Stark shift of 2,5-dihydro-1H-phosphole at 30 kV/cm

Treat 2,5-dihydro-1H-phosphole (SMILES C1=CCPC1), in one puckered conformation, as a rigid rotor with principal axes a, b and c, ignoring nuclear spin and any torsion or inversion (whose tunnelling can average away a component of a real dipole). Its calculated dipole (B3LYP/def2-SVPD) is 1.11 D along the a axis and 0.19 D along the c axis. With no angular momentum about the field, a state is a function of the field's direction n = (x, y, z) in the frame (a, b, c). In GHz, with its rounded rotational constants, a coupling of 0.5034 per D·kV/cm and L = −i n×∇ on the unit sphere,

H = 6.31 L_x² + 4.44 L_y² + 2.77 L_z² − 16.8x − 2.9z.

Bound its lowest eigenvalue E, and how well 30 kV/cm orients the dipole. All claims are about this model, not about experiment.

Bounds, including derived ones and any figure marked "at least", are rounded outwards (lower ones down, upper ones up), and the field term's minimum is rounded down. Gaps and percentages come from the printed bounds.

The field term alone gives E ≥ −17.0485. To use the kinetic energy, take Barta's bound E ≥ min Hψ/ψ with ψ = exp(k·n). The linear part of this local energy is (7.21k_x − 16.8)x + (10.75k_z − 2.9)z, when k_y = 0, and the rest is −6.31(n×k)_x² − 4.44(n×k)_y² − 2.77(n×k)_z². Cancelling the linear part, with k ≈ (2.33, 0, 0.27), proves E ≥ −24.5, worse than before. The better choice k = (1.15, 0, 0.16) has

Hψ/ψ ≈ −8.509x − 1.18z − 0.114x² + 1.634xz − 3.825y² − 5.872z².

Add 5.99(x² + y² + z² − 1), which is zero, and complete the squares:

5.876(x + 0.139z − 0.724)² + 2.165y² + 0.004522(z + 0.3204)² − 9.07.

Done in exact fractions, this gives E ≥ −9.08.

From above, k = (1.46, 0, 0.2) has |⟨n⟩| = coth 2|k| − 1/(2|k|) = 0.666227, with |k| = 1.47363, and energy (0.666227/1.47363)(3.605·1.46² + 5.375·0.2² − 16.8·1.46 − 2.9·0.2). Hence E ≤ −7.779.

For a convergent ladder, keep the spherical harmonics up to J, and within the rest replace the field term by its minimum, about −17.0485. That lowers H and leaves only shell J + 1 coupled; higher shells lie above 2.77(J + 2)(J + 3) − 17.0485. At J = 0 the coupled levels solve E = −16.8²/[3(−9.84 − E)] − 2.9²/[3(−6.30 − E)], the rest of shell 1 lies at −7.97, and the bound is the least of all these.

J | lower | Ritz (upper) | gap/|E| | time
0 | −16 | 0 | 204% | 5 ms
1 | −9.1 | −6.8 | 29% | 5 ms
2 | −7.868 | −7.785 | 1.1% | 7 ms
3 | −7.8392 | −7.8377 | 0.019% | 8 ms
4 | −7.838876 | −7.838864 | 0.00015% | 8 ms
5 | −7.8388743 | −7.8388741 | 2.6×10⁻⁶% | 10 ms

So the exponentials miss E by 16% from below and 0.76% from above, and the ladder passes them at J = 2 and J = 2. Second-order perturbation theory, −(16.8²/7.21 + 2.9²/10.75)/3 = −13.31, is too low by at least 5.4. Harmonic libration about the field, with quanta 9.897 and 12.30, gives half their sum less 17.0485, or −5.95, too high by at least 1.8. Taken alone, the dipole along a gives [−7.7121, −7.7120] and the dipole along c gives [−0.25634, −0.25633]; their sum is too low by at least 0.12.

E is concave in the field, and its slope against the relative field is −√(16.8² + 2.9²)⟨cos⟩, for the angle between dipole and field. At 29.7 and 30.3 kV/cm it is at least −7.725 and −7.95306, against at most −7.83887 midway. So (−7.725 + 7.83887)/0.01 ≤ √(16.8² + 2.9²)⟨cos⟩ ≤ (−7.83887 + 7.95306)/0.01, and for 2,5-dihydro-1H-phosphole ⟨cos⟩ lies in [0.6679, 0.6698]. The last Ritz state has ⟨n⟩ = (0.664, 0, 0.087), uncertified, for a dipole along (0.985, 0, 0.17). The next eigenvalue of this H, 7.21 above E without a field, lies in [5.184624, 5.184626] by the last row's matrices, which is 13.0234 to 13.0236 above it.

Gaps and ratios use the printed bounds unless stated. Intermediate decimals and uncertified values are each rounded from full precision. The comparisons with E use the table's best bounds, which are tighter than the worked exponentials'.